Interpolating in the repulsion: masses 3/2, 1 and ∞ and charges −1, −1 and 1.2

In the 3D continuum (ħ = 1), three particles with masses 3/2, 1 and ∞ and charges −1, −1 and 1.2 have
H = p₁²/3 + p₂²/2 + 1/r₁₂ − 1.2/r₁₃ − 1.2/r₂₃.
E is the bottom of the spectrum, with particle 3 fixed.

Final and intermediate bounds are rounded outwards (lower ones down, upper ones up), with their coefficients rounded in the safe direction. Gaps come from the printed bounds.

1. Bazley's bound. Without 1/r₁₂ the ground state is exp(−1.8r₁₃ − 1.2r₂₃), at −1.08 − 0.72 = −1.8, and the next level is 0.54 higher. That alone gives E ≥ −1.8. The bare ground state has ⟨r₁₂⟩ = 3/3.6 + 3/2.4 − (3·1.8² + 7·1.8·1.2 + 3·1.2²)/(2·3³) = 463/300, so by Cauchy–Schwarz 1/r₁₂ is at least 1/(463/300) times its projector. That lifts this one state and leaves the next level where it is.
E ≥ −1.8 + min(1/(463/300), 0.54) = −1.26. Let E(c) be the energy with c/r₁₂ as the repulsion. The same value −1.26 already bounds E(0.834), since 0.54·(463/300) ≤ 0.834, so the rest of the repulsion has gone unused.

2. A coupling at which nothing binds. Below the threshold, the deeper atom's energy, E(c) would be an eigenvalue (HVZ theorem), with an eigenfunction ψ. Following Lieb, take the inner product of its equation with r₁₃ψ. The p₁² term is positive by Hardy's inequality, particle 2's atom minus E(c) is positive, and particle 1's attraction gives minus its coupling. Adding the same for r₂₃ψ, c⟨(r₁₃ + r₂₃)/r₁₂⟩ is less than the sum of the attractive couplings, and it is at least c by the triangle inequality. At c = 1.2 + 1.2 = 2.4 no eigenvalue can lie below the threshold, so E(2.4) = −1.08.

3. Chords. E(c) is an infimum of linear functions, so it lies above its chords. More is true: after the best dilation a state has √(−⟨H⟩) = (net attraction)/(2√(kinetic energy)), which is linear in c, so their supremum √(−E) is convex and lies below its chords.
On the chord from c = 0 to 2.4, E = E(1) gives the far end the weight 1/2.4 = 5/12:
E ≥ −(7/12)·1.8 − (5/12)·1.08 = −1.5,
E ≥ −((7/12)·√1.8 + (5/12)·√1.08)² ≥ −1.4778.
On the chord from c = 0.834 to 2.4, E = E(1) gives the far end the weight (1 − 0.834)/(2.4 − 0.834) = 83/783:
E ≥ −(700/783)·1.26 − (83/783)·1.08 = −2699/2175 ≥ −1.2410,
E ≥ −((700/783)·√1.26 + (83/783)·√1.08)² ≥ −1.2403.

4. A trial state. Any state's mean energy bounds E from above. Put r₁₂ = x + y, r₁₃ = x + z, r₂₃ = y + z, with volume r₁₂r₁₃r₂₃ dx dy dz. For the weight exp(−αx − βy − γz), let Π = αβγ. In units of 1/Π³, the overlap (the integral of 1) is 2(α + β + γ)(αβ + αγ + βγ) − 4Π, and the integral of 1/r₁₂ is 2α²β² + (α + β + γ)Π. By parts, ψ = e^(−F) has ⟨p²⟩ = ⟨∇²F⟩/2. Between two exponentials with exponents a, b and a′, b′ at a particle, its p² gives (a + b)(a′ + b′) − (ab′ + a′b)(1 − cos θ), with θ the angle there, and the integral of 1 − cos θ₁ is 4α²(β + γ). Take ψ = φ + 2χ/3, with φ = exp(2r₁₂ − 6r₁₃ − 5r₂₃) and χ = exp(−6r₁₃ − r₂₃).
φ² has (α, β, γ) = (8, 6, 22), Π = 1056 and overlap 2·36·356 − 4·1056 = 21408. 1/r₁₂ gives 2·48² + 38016 = 42624, 1/r₁₃ gives 2·176² + 38016 = 99968 and 1/r₂₃ gives 2·132² + 38016 = 72864.
Then p₁² gives −2·42624 + 6·99968 = 514560 and p₂² gives −2·42624 + 5·72864 = 279072. The kinetic energy is (1/3)·514560 + (1/2)·279072 = 311056 and the net attraction is −42624 + 1.2·99968 + 1.2·72864 = 164774.4.
φχ has (α, β, γ) = (10, 4, 18), Π = 720 and overlap 2·32·292 − 4·720 = 15808. 1/r₁₂ gives 2·40² + 23040 = 26240, 1/r₁₃ gives 2·180² + 23040 = 87840 and 1/r₂₃ gives 2·72² + 23040 = 33408. The three 1 − cos θ give 8800, 1792 and 18144.
Then p₁² gives 24·15808 + 12·8800 = 484992 and p₂² gives 3·15808 + 2·1792 = 51008. The kinetic energy is (1/3)·484992 + (1/2)·51008 = 187168 and the net attraction is −26240 + 1.2·87840 + 1.2·33408 = 119257.6.
χ² has (α, β, γ) = (12, 2, 14), Π = 336 and overlap 2·28·220 − 4·336 = 10976. 1/r₁₂ gives 2·24² + 9408 = 10560, 1/r₁₃ gives 2·168² + 9408 = 65856 and 1/r₂₃ gives 2·28² + 9408 = 10976.
Then p₁² gives 6·65856 = 395136 and p₂² gives 10976. The kinetic energy is (1/3)·395136 + (1/2)·10976 = 137200 and the net attraction is −10560 + 1.2·65856 + 1.2·10976 = 81638.4.
Relative to φ², the other two have the weights (4/3)·(22/15)³ ≈ 4.2066173 and (4/9)·(22/7)³ ≈ 13.797214. The sums are about 239344.4 for the norm, 2991378 for the kinetic energy and 1792828 for the attraction.
Multiplying the exponents by λ gives ⟨H⟩ ≤ 12.4983λ² − 7.49057λ. At λ ≈ 0.2997, E ≤ −7.49057²/(4·12.4983) ≤ −1.1223.

Result: −1.2403 ≤ E ≤ −1.1223. Relative to the threshold's magnitude, 1.08, the gaps are 62.75% (no repulsion), 12.75% (Bazley), 35.0% (chord from 0), 32.9% (its square-root form), 11.0% (chord from 0.834) and 10.9% (square-root chord from 0.834). A large basis gives −1.1252 (uncertified), 0.1151 above the lower bound and 0.0029 below the upper. The last particle's binding energy is between 0.0423 and 0.1603.